A moment bootstrap for the Hubbard model on a chain with four-rings and four sites per cell at n = 1

Spin-½ electrons move on an infinite one-dimensional lattice with sites A, B, C and D in each cell. Each cell's bonds, with the far end's cell offset in brackets, are of four types:
  α: A–C, B–C
  β: C–D
  γ: A–B(1)
  δ: C–C(1)
Coordination numbers are 2 for A and B, 5 for C, and 1 for D.

  H = −Σ_bonds t T_ij + Σ_sites (U/2) q_i²,

with T_ij = Σ_σ (c†_iσ c_jσ + h.c.) and q_i = n_i − 1. Here t = 1 and U = 1. There is n = 1 electron per site, and e is the ground-state energy per site. Which families of operators raise the lower bound on e most?

Bounds on e are rounded outwards (lower ones down, upper ones up). Gaps and percentages come from the rounded bounds.

For any operators O_a, the matrix ⟨O_a† O_b⟩ is positive semidefinite. The expectation values (moments) of a ground state averaged over the symmetries of H, particle–hole included, obey this. So the least energy of all symmetric moments that do, and that have the given density, is a lower bound, which a sum of squares certifies. Sites are named by position, so B1 is site B of cell 1. The equations of motion
  [c↑(A0), H] = (n↓(A0) − ½) c↑(A0) − [c↑(C0) + c↑(B1)],
  [c↑(C1), H] = −[c↑(C0) + c↑(A1) + c↑(B1) + c↑(D1) + c↑(C2)] + (n↓(C1) − ½) c↑(C1),
  [c↑(D0), H] = −c↑(C0) + (n↓(D0) − ½) c↑(D0)
suggest which O to try.

Positive density matrices on single bonds, kept throughout, give e ≥ −2.26247. At that optimum the amplitudes g = ⟨c†_i↑ c_j↑⟩ around site C have Σg² = 5 × 0.4975² ≈ 1.238, above Pauli's limit ⟨n↑⟩(1 − ⟨n↑⟩) = 0.500 × 0.500 ≈ 0.250. Operators are taken from windows: those of radius 0 and 1, counted in bonds, around the sites A0 C0 D0 B1 C1 hold 5 and 10 sites. Taking as O every c_i and c†_i in the largest window gives −1.21114. That optimum has Σg² = 2 × 0.223² + 0.328² + 2 × 0.147² ≈ 0.250. The site is empty, spin up, spin down or doubly occupied with probabilities 0.061, 0.439, 0.439 and 0.061, for which Cauchy–Schwarz allows 0.439(√0.061 + √0.061)² ≈ 0.107, so no state has these moments. Adding b_iσ = (2n_i,−σ − 1)c_iσ gives −1.08122.

Upper bounds come from trial states. Uncorrelated sites, filled at random so as to minimize just the on-site terms, have energy 0. A Hartree–Fock state with no appreciable local spins and about equal densities on equivalent sites gives e ≤ −1.03189. Matrix-product states of bond dimension 16, 40 and 100 give e ≤ −1.03691, −1.05435 and −1.05476. A gap is the distance from a lower bound to −1.05476, relative to the energy 1.05476 gained over the uncorrelated sites.

Each round now tries every remaining family and keeps the best. One-site operators fill the window of radius 1, and the others that of radius 0, which has 5 bonds. Here a pair i, j is a bond; a triple i, j, k is any three connected sites; l is two bonds from i; S is the spin. Adjoints and all spin components are included. The 3-site ρ is the density matrix of the sites A0 C0 D0, A0 C0 B1 and A0 C0 C1. A ground state also has ⟨[H, O]⟩ = 0, which is tried for number-conserving O of low degree whose equation needs no new moments. Each entry is the rise of the rounded lower bound, in percent of the distance 0.02646 from −1.08122 to the upper bound, and 0 stands for anything under 0.05.
family | new moments at first | round 1 | round 2 | round 3 | round 4 | round 5
{n_i, n_i², S_i, c†_i c_j} | 93 | 0 | 0 | 0.2 | 3.0 | 0
{c_i c_i, c_i c_j} | 31 | 0 | 0 | 0 | 2.2 | 0
q_i c_j | 57 | 6.1 | 8.3 | 4.1 | 7.5 | kept
S_i c_j | 64 | 26.5 | kept | kept | kept | kept
c†_i c_j c_j | 53 | 5.0 | 9.3 | 6.8 | 5.4 | 8.2
S_i S_j | 16 | 0 | 0 | 0 | 0 | 0
{c†_i b_j, b†_i b_j} | 96 | 0 | 0 | 0 | 0 | 0
c†_i c_j c_k | 260 | 6.3 | 13.3 | 21.1 | kept | kept
c_i c_l | 18 | 0 | 0 | 0 | 0.2 | 0
S_i S_l | 18 | 0 | 0 | 0 | 0 | 0
3-site ρ | 110 | 0.3 | 2.2 | 4.4 | 4.6 | 1.6
⟨[H, O]⟩ = 0 | 0 | 9.4 | 20.0 | kept | kept | kept
Once S_i c_j is in, the gain from ⟨[H, O]⟩ = 0 grows from 9.4% to 20.0%. Most of what {n_i, n_i², S_i, c†_i c_j} offered in round 4 is also supplied by q_i c_j.

In the ladder each row adds to those above it. The last columns are some uncertified means at one optimum. Sums and limits use their unrounded values.
added | moments | largest matrix | seconds for this solve alone | lower bound | gap | T_ij on α | T_ij on δ | S_i·S_j on α | S_i·S_j on β | S_i·S_j on δ | Σg² | its Cauchy–Schwarz limit
bonds only | 27 | 4 | <0.1 | −2.26247 | 115% | 1.990 | 1.990 | −0.412 | −0.412 | −0.412 | 1.238 | 0.248
c_i | 36 | 10 | <0.1 | −1.21114 | 15% | 0.890 | 0.590 | −0.480 | −0.658 | −0.390 | 0.250 | 0.107
b_i | 55 | 20 | <0.1 | −1.08122 | 2.5% | 0.757 | 0.570 | −0.220 | −0.378 | −0.212 | 0.237 | 0.243
S_i c_j | 119 | 30 | <0.1 | −1.07420 | 1.8% | 0.755 | 0.564 | −0.084 | −0.266 | −0.047 | 0.239 | 0.243
⟨[H, O]⟩ = 0 | 119 | 30 | <0.1 | −1.06892 | 1.3% | 0.734 | 0.488 | −0.086 | −0.299 | −0.048 | 0.234 | 0.242
c†_i c_j c_k | 409 | 66 | 0.2 | −1.06333 | 0.81% | 0.722 | 0.481 | −0.077 | −0.301 | −0.035 | 0.236 | 0.242
q_i c_j | 468 | 76 | 0.3 | −1.06135 | 0.62% | 0.718 | 0.483 | −0.070 | −0.297 | −0.034 | 0.238 | 0.244
c†_i c_j c_j | 537 | 86 | 0.4 | −1.05917 | 0.42% | 0.721 | 0.477 | −0.066 | −0.291 | −0.029 | 0.241 | 0.246
all the others at once | 910 | 86 | 1 | −1.05912 | 0.41% | 0.721 | 0.477 | −0.066 | −0.291 | −0.029 | 0.241 | 0.246
A spin with five neighbours has Σ_j S_i·S_j ≥ −1.75. In the row 'b_i', site C holds a spin with probability 0.582, which allows −1.019, yet the sum is −1.242. The later rows respect this to 0.01 at that site.

From the bound −1.05917 after round 5, leaving out c_i costs 0.09489; b_i costs 0.00884; ⟨[H, O]⟩ = 0 costs 0.00740; c†_i c_j c_k costs 0.00375; S_i c_j costs 0.00374; q_i c_j costs 0.00274; c†_i c_j c_j costs 0.00218.

The gap 0.00436 of the best bound splits among the terms of H by the difference of their uncertified means:
term | coefficient per site | mean in the bound | in the best trial state | part of the gap
q_i² on A and B | 0.25 | 0.40254 | 0.40786 | 0.00133
q_i² on C | 0.125 | 0.43906 | 0.44271 | 0.00046
q_i² on D | 0.125 | 0.37291 | 0.37822 | 0.00066
T_ij on α bonds | −0.5 | 0.72115 | 0.70236 | 0.00940
T_ij on β bonds | −0.25 | 1.53432 | 1.53363 | 0.00017
T_ij on γ bonds | −0.25 | 1.59169 | 1.59657 | −0.00122
T_ij on δ bonds | −0.25 | 0.47670 | 0.50248 | −0.00645
These approximate parts add up to 0.00435.

Result: −1.05912 ≤ e ≤ −1.05476, a gap of 0.41%. The best mean-field energy found, −1.03189, is too high by 0.02287 to 0.02723.